A donor in a square quantum well in a strong magnetic field

A unit charge sits at the origin, and the electron is kept to −1 < z < 1 by hard walls, with no image forces. In effective atomic units the nonrelativistic electron has H = ½(p + A)² − 100 − 1/r, with A = 100(−y, x, 0), so B = 200, and the lowest Landau level is at 0. In the 3D continuum, enclose E, the lowest level with L_z = 0.

Bounds, including those on constants and percentages, are rounded outwards (lower ones down, upper ones up), as are the least and greatest depths. Gaps and percentages come from the printed numbers.

Binding is measured from the empty well's lowest level, (1/8)π² ≈ 1.23370.

The Landau level n costs 200n. Let Vₙ(z) be the attraction's element between levels 0 and n. A unit charge at the origin has V₀ = 10·g, with ζ = 10·|z| and g = √π exp(ζ²) erfc ζ. That peaks at √(100π) ≤ 17.8, where (Vₙ/V₀)² = 1/4, 9/64 and 25/256 for n = 1, 2, 3, and falls as 1/|z| − 0.005/|z|³. On n ≥ 1, a computed matrix norm gives 1/r ≤ 1.61n√B, so the attraction and E use at most 1.61/√200 + 1.2338/200 ≤ 0.13 of those levels' cost. Completing the square on them puts E between the lowest levels of the 1D wells V₀ and
  W = V₀ + Y/0.87,  Y = Σ Vₙχₙ over all n ≥ 1.
Freezing z gives χₙ = Vₙ/(200n), and Schur's test allows the smoothed χₙ = (200n + ½p_z²)⁻¹Vₙ, taken on the whole line. The table's Y is summed from unrounded Vₙ.
z | axial attraction | V₀ | V₁ | V₂ | frozen Y | smoothed Y
0 | ∞ | 17.7 | 8.86 | 6.6 | 0.69 | 0.35
0.025 | 40.0 | 13.7 | 5.18 | 3.2 | 0.18 | 0.14
0.05 | 20.0 | 10.9 | 3.18 | 1.7 | 0.060 | 0.064
0.1 | 10.0 | 7.58 | 1.37 | 0.50 | 0.010 | 0.014
0.2 | 5.00 | 4.53 | 0.370 | 0.072 | 7.0e-4 | 0.0011
0.5 | 2.00 | 1.96 | 0.0358 | 0.0018 | 6.4e-6 | 7.4e-6

The nodes of u″ = −q²u, q² = 2(depth + ε), count the levels below ε. Take ε = −5.41 with the frozen W's greatest depth in each step, and ε = −3.86 with V₀'s least. Start from u′(0) = 0, by symmetry, and carry q and u′/u unrounded.
z | greatest | q | final u′/u | least | q | final u′/u
0 to 0.01 | 18.6 | 5.14 | −0.264 | 15.8 | 4.89 | −0.239
0.01 to 0.03 | 16.4 | 4.69 | −0.709 | 13 | 4.28 | −0.608
0.03 to 0.05 | 13.2 | 3.95 | −1.04 | 10.9 | 3.75 | −0.902
0.05 to 0.07 | 11 | 3.34 | −1.29 | 9.31 | 3.30 | −1.14
0.07 to 0.09 | 9.37 | 2.81 | −1.48 | 8.07 | 2.90 | −1.34
0.09 to 0.13 | 8.12 | 2.33 | −1.81 | 6.32 | 2.22 | −1.62
0.13 to 0.16 | 6.35 | 1.37 | −1.97 | 5.42 | 1.77 | −1.81
0.16 to 0.22 | 5.44 | 0.245 | −2.24 | 4.17 | 0.787 | −2.07
0.22 to 0.3 | 4.19 | 1.56i | −2.49 | 3.16 | 1.18i | −2.34
0.3 to 0.42 | 3.18 | 2.11i | −2.78 | 2.31 | 1.76i | −2.73
0.42 to 1 | 2.32 | 2.49i | −721 | 0.995 | 2.39i | 82.8 (after a node)
With 0 and 1 nodes in z > 0, −5.41 ≤ E ≤ −3.86.

With fine steps, and χ₁ to χ_N smoothed and used in the trial f(z)(|0⟩ + Σχₙ|n⟩):
N | lower | upper | gap/binding | seconds
0 | −4.647 | −4.591 | 0.96% | 0.2
1 | −4.638 | −4.615 | 0.39% | 0.2
3 | −4.635 | −4.623 | 0.20% | 0.2
10 | −4.6336 | −4.6255 | 0.14% | 0.2
40 | −4.6333 | −4.6261 | 0.12% | 0.2
Relative gaps use the electron's binding energy at the best upper bound, 5.8598. The adiabatic approximation, which keeps V₀ alone, has its level between −4.5916 and −4.5912. So the fine steps account for a gap of at most 0.0069%, and that approximation misses between 0.58% and 0.72% of the binding.

The adiabatic state has ⟨V₀⟩ ≈ 6.63 and √⟨z²⟩ ≈ 0.261 (uncertified), and rms distance from the axis √(2/200) ≈ 0.100.

Varying L_z:
L_z | lower | upper
0 | −4.6333 | −4.6261
−1 | −3.15082 | −3.14985
−2 | −2.53752 | −2.53708
−3 | −2.16685 | −2.16657
−4 | −1.90678 | −1.90658
−5 | −1.70902 | −1.70885